CH⁶⁺ at a bond length of 0.4: a lower bound from the local energy, built term by term

An electron moves around two fixed nuclei on the z axis: A, of charge 6, at z = −0.2, and B, of charge 1, at z = 0.2. Its distances are a from A and b from B. E is the ground-state energy. In atomic units, without the constant Coulomb energy between A and B,
  H = −∇²/2 + V, with V = −6/a − 1/b.
A large variational calculation gives E ≈ −20.4806 (computed), and the continuum starts at 0. The task is to prove a lower bound without a basis set.

Use the prolate spheroidal coordinates λ = 5(a + b)/2 and μ = 5(a − b)/2, and let p = λ² − μ², so that λ ≥ 1, −1 ≤ μ ≤ 1 and V = 25μ/p − 35λ/p. The lowest state is unique and has no nodes, so it is a function of λ and μ. With Δ = ∇²,
  |∇λ|² = 25(λ² − 1)/p, |∇μ|² = 25(1 − μ²)/p, ∇λ·∇μ = 0, Δλ = 50λ/p, Δμ = −50μ/p.

The local energy of φ = exp(−S) is
  W = Hφ/φ = V + ΔS/2 − |∇S|²/2.
For any state ψ of this form, integration by parts gives ⟨ψ|H − W|ψ⟩ = ∫|∇ψ − ψ∇φ/φ|²/2 ≥ 0, so E ≥ inf W (Barta's inequality). Here S must be finite inside the region. It may have cusps, but no kink across a surface, which would add a delta function to W. W is concave in the coefficients of S, so optimizing them is a convex problem with one constraint for each configuration, and only a few constraints are active. Adding a multiple of f to S changes W at the rate Δf/2 − ∇S·∇f. It can raise the best bound by at most its coefficient times the sum of these rates, weighted by the active constraints' Lagrange multipliers. Limits are for ε → 0⁺. Where W diverges, the constraint is that its leading coefficient is not negative, and the rates are those of that coefficient. The rates use the printed coefficients. Multipliers and optimized values are only computed. The multipliers add up to 1, apart from those where W diverges, and negligible ones are left out. “Proved” means that W ≥ the bound, with its denominators cleared, was verified rigorously for all configurations by Bernstein subdivision. Proved bounds are rounded down, and the gaps and their percentages come from the bounds and E as printed.

Start with S = αλ + βμ, for which
  W = −25α²(λ² − 1)/(2p) − 25β²(1 − μ²)/(2p) + 5(5α − 7)λ/p + 25(1 − β)μ/p.
With β = 1 and α = 1.4, E ≥ −24.5 is proved, which leaves a gap of 4.0 to the computed E.
At the optimum, the active constraints are:
  (1) λ = 3, μ = 1 (on the axis, 0.40 from B): W = −25α²/2 + 75α/8 − 25β/8 − 10, multiplier 1
  (2) λ = 1, μ = ε − 1 (at A): εW → 25α/2 + 25β/2 − 30, multiplier 1.1
  (3) λ = 1 + ε, μ = 1 (at B): εW → 25α/2 − 25β/2 − 5, multiplier 0.9
Constraint (1) lies on μ = 1, where
  W = −25α²/2 + 25(1 − β)/(λ² − 1) + 5(5α − 7)λ/(λ² − 1).

Each new term comes from a scan of simple ones, with constants sized from the variational wave function. Every candidate in turn is added, with all the coefficients roughly optimized, and one is picked by how much of the gap it closes, with a penalty for a long Δf. The other candidates shown are sampled afterwards, favouring those that gain, but leaving out any that beat it or nearly tie. Pairs of the candidates shown are tried too, though some may be skipped. A pair is kept only if it looks clearly better than those tried that include the term picked and have no tiny coefficient. The search also tries dropping a term that it added earlier, or changing any constant in it. These tries are reported only when they are adopted.

Round 1. About 45 candidates are tried for a term γf, including these:
  f = μ², Δf = 50(1 − 3μ²)/p.
  f = ln(6 − μ), Δf = (50μ/(6 − μ) − 25(1 − μ²)/(6 − μ)²)/p.
  f = λ/(0.5 + λ), Δf = 100(2 + λ)/((1 + 2λ)³(λ² − μ²)).
  f = λμ², Δf = 50(λ − 2λμ²)/p.
  f = ln(1.5 − μ), Δf = (50μ/(1.5 − μ) − 25(1 − μ²)/(1.5 − μ)²)/p.
With all the coefficients optimized again:
  f | rates at (1), (2), (3) | weighted sum | best γ | bound
  μ² | −6.3, −25, −25 | −56 | −0.084 | −21.0
  ln(6 − μ) | 0.63, −1.8, 2.5 | 0.9 | 5.9 | −20.9
  λ/(0.5 + λ) | −1.3, 2.8, 2.8 | 4.3 | no gain (meaning under about 1% of what is left to gain)
  λμ² | −44, −13, −13 | −70 | −0.099 | −22.1
  ln(1.5 − μ) | 6.3, −5, 25 | 23 | 0.38 | −20.6
Keep ln(1.5 − μ), so that S = αλ + βμ + γ ln(1.5 − μ).
With γ = 0.37, β = 1.317 and α = 1.243, E ≥ −20.646 is proved, which leaves a gap of 0.17.
At the optimum, the active constraints are:
  (1) λ = 1.48, μ = −0.77 (0.14 from A): multiplier 0.77
  (2) λ = 1.48, μ = 0.32 (0.23 from B): multiplier 0.23

Round 2. About 40 candidates are tried for a term δf, including these:
  f = λ/(5 + λ), Δf = (50λ/(5 + λ) + 50(1 − 2λ²)/(5 + λ)² + 50(λ³ − λ)/(5 + λ)³)/p.
  f = ln(10 + λ²), Δf = (50(3λ² − 1)/(10 + λ²) + 100(λ² − λ⁴)/(10 + λ²)²)/p.
  f = λ/(2 + λ), Δf = (50λ/(2 + λ) + 50(1 − 2λ²)/(2 + λ)² + 50(λ³ − λ)/(2 + λ)³)/p.
  f = ln(5 + λ − μ), Δf = (50(λ + μ)/(5 + λ − μ) + 25(μ² − λ²)/(5 + λ − μ)²)/p.
With all the coefficients optimized again:
  f | rates at (1), (2) | weighted sum | best δ | bound
  λ/(5 + λ) | −0.34, −0.26 | −0.32 | −0.31 | −20.544
  ln(10 + λ²) | 0.98, 0.75 | 0.93 | 0.14 | −20.517
  λ/(2 + λ) | −0.88, −0.68 | −0.83 | −0.16 | −20.510
  ln(5 + λ − μ) | −0.89, 2.0 | −0.23 | −0.28 | −20.608
Keep λ/(2 + λ), so that S = αλ + βμ + γ ln(1.5 − μ) + δλ/(2 + λ).
With δ = −0.16, γ = 0.37, β = 1.3152 and α = 1.2693, E ≥ −20.511 is proved, which leaves a gap of 0.030.
At the optimum, the active constraints are:
  (1) λ = 1.79, μ = −0.76 (0.21 from A): multiplier 0.508
  (2) λ = 1.8, μ = 0.3 (0.30 from B): multiplier 0.37
  (3) λ = 1, μ = −0.77 (between A and B, 0.046 from A): multiplier 0.12
  (4) λ = 1, μ = 0.3 (between A and B, 0.14 from B): multiplier 0.002
Constraint (3) lies on λ = 1, where
  W = 5(45α + 10δ − 63)/(9(1 − μ²)) + 25(1 − β)μ/(1 − μ²) + 50γμ/((1 − μ²)(3 − 2μ)) − 50γ/(3 − 2μ)² − 25(β − 2γ/(3 − 2μ))²/2.

Round 3. About 35 candidates are tried for a term ηf, including these:
  f = ln(3 − μ²), Δf = (50(3μ² − 1)/(3 − μ²) + 100(μ⁴ − μ²)/(3 − μ²)²)/p.
  f = ln(3 + λ² − μ²), Δf = (100(λ² − μ² − λ⁴ + μ⁴)/(3 + λ² − μ²)² − 50(2 − 3λ² − 3μ²)/(3 + λ² − μ²))/p.
  f = μ⁵, Δf = 250(2μ³ − 3μ⁵)/p.
  f = ln(1 + μ²), Δf = (50(1 − 3μ²)/(1 + μ²) + 100(μ⁴ − μ²)/(1 + μ²)²)/p.
With all the coefficients optimized again:
  f | rates at (1), (2), (3), (4) | weighted sum | best η | bound
  ln(3 − μ²) | −0.82, −0.65, −3.7, −2.2 | −1.1 | −0.0023 | −20.5077
  ln(3 + λ² − μ²) | −6.5, −5.0, 35, 12 | −0.93 | −0.0018 | −20.5090
  μ⁵ | −13, 1.6, −82, 5.4 | −16 | −0.00019 | −20.5071
  ln(1 + μ²) | −1.8, 0.22, −14, 0.76 | −2.5 | −0.0030 | −20.5024
Keep ln(1 + μ²), so that S = αλ + βμ + γ ln(1.5 − μ) + δλ/(2 + λ) + η ln(1 + μ²).
With η = −0.003, δ = −0.161, γ = 0.353, β = 1.30487 and α = 1.2692, E ≥ −20.504 is proved, which leaves a gap of 0.023.
At the optimum, the active constraints are:
  (1) λ = 1.79, μ = −0.16 (0.33 from A): multiplier 0.5589
  (2) λ = 1.82, μ = 0.24 (0.32 from B): multiplier 0.19
  (3) λ = 1.79, μ = −0.88 (0.18 from A): multiplier 0.18
  (4) λ = 1, μ = −0.88 (between A and B, 0.024 from A): multiplier 0.07
  (5) λ = 1, μ = 0.2 (between A and B, 0.16 from B): multiplier 0.0006
  (6) λ = 1, μ = −0.2 (between A and B, 0.16 from A): multiplier 0.0005

Round 4. Try other constants in the term ln(1.5 − μ), written as ln(1 + k − μ):
  k = 0.1: −20.5777
  k = 0.2: −20.5429
  k = 1: −20.4938
Keep k = 1, so that S = αλ + βμ + γ ln(2 − μ) + δλ/(2 + λ) + η ln(1 + μ²).
With η = −0.009, δ = −0.162, γ = 0.5, β = 1.3248 and α = 1.26896, E ≥ −20.4941 is proved, which leaves a gap of 0.014.
At the optimum, the active constraints are:
  (1) λ = 1.8, μ = −0.54 (0.25 from A): multiplier 0.91
  (2) λ = 1, μ = −0.88 (between A and B, 0.024 from A): multiplier 0.05
  (3) λ = 1, μ = −0.53 (between A and B, 0.094 from A): multiplier 0.02
  (4) λ = 1, μ = 0.8 (between A and B, 0.040 from B): multiplier 0.02

Round 5. About 30 candidates are tried for a term ζf, including these:
  f = λ/(0.5 + λ).
  f = ln(0.5 + λ + μ), Δf = (50(λ − μ)/(0.5 + λ + μ) + 25(μ² − λ²)/(0.5 + λ + μ)²)/p.
  f = 1/λ², Δf = 50(1/λ² − 3/λ⁴)/p.
  f = μ².
With all the coefficients optimized again:
  f | rates at (1), (2), (3), (4) | weighted sum | best ζ | bound
  λ/(0.5 + λ) | −1.6, 25, 7.7, 15 | 0.25 | 0.0085 | −20.4927
  ln(0.5 + λ + μ) | −10, 260, 12, −6.1 | 4.0 | no gain
  1/λ² | 8.3, −220, −70, −140 | −7.6 | −0.00025 | −20.4930
  μ² | 8.4, −96, 36, −100 | 1.6 | 0.0060 | −20.4875
Keep μ², so that S = αλ + βμ + γ ln(2 − μ) + δλ/(2 + λ) + η ln(1 + μ²) + ζμ².
With ζ = 0.006, η = −0.003, δ = −0.162, γ = 0.598, β = 1.3757 and α = 1.26868, E ≥ −20.4878 is proved, which leaves a gap of 0.0072.
At the optimum, the active constraints are:
  (1) λ = 1.8, μ = −0.52 (0.26 from A): multiplier 0.793
  (2) λ = 1.79, μ = 0.55 (0.25 from B): multiplier 0.12
  (3) λ = 1, μ = −0.52 (between A and B, 0.096 from A): multiplier 0.08
  (4) λ = 1, μ = 0.55 (between A and B, 0.090 from B): multiplier 0.007
  (5) λ = 1, μ = ε − 1 (at A): εW → 25α/2 + 25β/2 − 25γ/6 + 25δ/9 − 25ζ − 25η/2 − 30, multiplier 0.36

Round 6. About 25 candidates are tried for a term κf, including these:
  f = ln(3 + λ²), Δf = (50(3λ² − 1)/(3 + λ²) + 100(λ² − λ⁴)/(3 + λ²)²)/p.
  f = μ/λ, Δf = −50(μ/λ³ + μ/λ)/p.
  f = μ⁵.
  f = 1/(1.5 + μ), Δf = (50μ/(1.5 + μ)² + 50(1 − μ²)/(1.5 + μ)³)/p.
  f = μ⁶, Δf = 150(5μ⁴ − 7μ⁶)/p.
With all the coefficients optimized again:
  f | rates at (1), (2), (3), (4), (5) | weighted sum | best κ | bound
  ln(3 + λ²) | −4.9, −4.9, 17, 18, 6.3 | −0.72 | −0.0035 | −20.4860
  μ/λ | −4.5, −2.7, 7.3, −64, 25 | 5.2 | no gain
  μ⁵ | −9.6, 5.2, −39, 22, 63 | 13 | 0.000074 | −20.4872
  1/(1.5 + μ) | 9.2, 3.2, 38, 13, −50 | −7.2 | −0.000069 | −20.4874
  μ⁶ | 7.3, 5.1, 30, 21, −75 | −18 | −0.000029 | −20.4873
Keep ln(3 + λ²), so that S = αλ + βμ + γ ln(2 − μ) + δλ/(2 + λ) + η ln(1 + μ²) + ζμ² + κ ln(3 + λ²).
With κ = −0.0035, ζ = 0.006, η = −0.003, δ = −0.166, γ = 0.598, β = 1.37563 and α = 1.27139, E ≥ −20.4862 is proved, which leaves a gap of 0.0056.

In all, S = 1.27139λ + 1.37563μ + 0.598 ln(2 − μ) − 0.166λ/(2 + λ) − 0.003 ln(1 + μ²) + 0.006μ² − 0.0035 ln(3 + λ²)
gives E ≥ −20.4862. The gap is 0.14% of the first one, and 0.027% of the binding energy. Optimized, all the terms give −20.4860, and leaving out one that was added earlier would give:
  without ln(2 − μ): −20.69
  without λ/(2 + λ): −20.571
  without ln(1 + μ²): −20.4887
  without μ²: −20.4922